Elementary eigenfunctions of NaLi¹³⁺ at E = −2

An electron in ℝ³ has H = −½Δ − 11/r_A − 3/r_B in atomic units, with A and B fixed R apart. In ξ = (r_A+r_B)/R and η = (r_B−r_A)/R, some eigenfunctions are an exponential times a polynomial. At which distances does that happen for axial angular momentum 3 and energy −2? Which levels are these, and what bounds follow at other R?

Bounds are rounded outwards (lower ones down, upper ones up). Slacks come from the printed bounds.

Put p = R and ψ = (x+iy)³f(ξ)g(η), with AB along z. Then 2r_Ar_B(H + 2) acts on fg as X + Y, where
X = −(ξ²−1)∂² − 8ξ∂ + p²(ξ²−1) − 14pξ and Y = −(1−η²)∂² + 8η∂ + p²(1−η²) − 8pη,
the last coefficients being R times the charges' sum 14 and difference 8. A solution needs Xf = αf and Yg = −αg. With s = ξ − 1, X acts as follows on the powers of s that multiply e^(−ps):
1 → −6p − 6ps,
s → −8 + (−2p − 8)s − 4ps²,
s² → −20s + (2p − 18)s² − 2ps³,
s³ → −36s² + (6p − 30)s³.
So it keeps polynomials of degree 3. In w = −η − 1, −Y has the same form, and keeps those of degree 0:
1 → 0.

The constant forces α = 0. The leading minors of minus the 4×4 tridiagonal matrix are
6p,
12p²,
−24p³ − 264p²,
144p⁴ − 7920p².
The last vanishes, for p ≠ 0, exactly when p² − 55 = 0. That has one positive root. The zeros of f on ξ > 1 and of g on |η| < 1 then say which level it is, by Sturm's theorem, and it is named after its united-atom limit.

p ≈ 7.416, R₀ in [7.4161, 7.4162], α = 0: f ≈ (ξ+0.79)(ξ−1.23)(ξ−1.58)e^(−pξ) has 2 nodes and g ≈ e^(pη) has no node, so this is 6fφ.

By the virial theorem the product RE falls along a level as R grows. So (−2)R₀/R is a lower bound at every R < R₀, and an upper bound at every R > R₀. Here it is beside enclosures from long Laguerre and Legendre series with proved tails, the slack being its distance from their nearer end:
level | R | bound | enclosure | slack/(−E)
6fφ | 7 | E ≥ −2.119 | [−2.015, −2.014] | 5.2%
6fφ | 8 | E ≤ −1.854 | [−1.982, −1.981] | 6.4%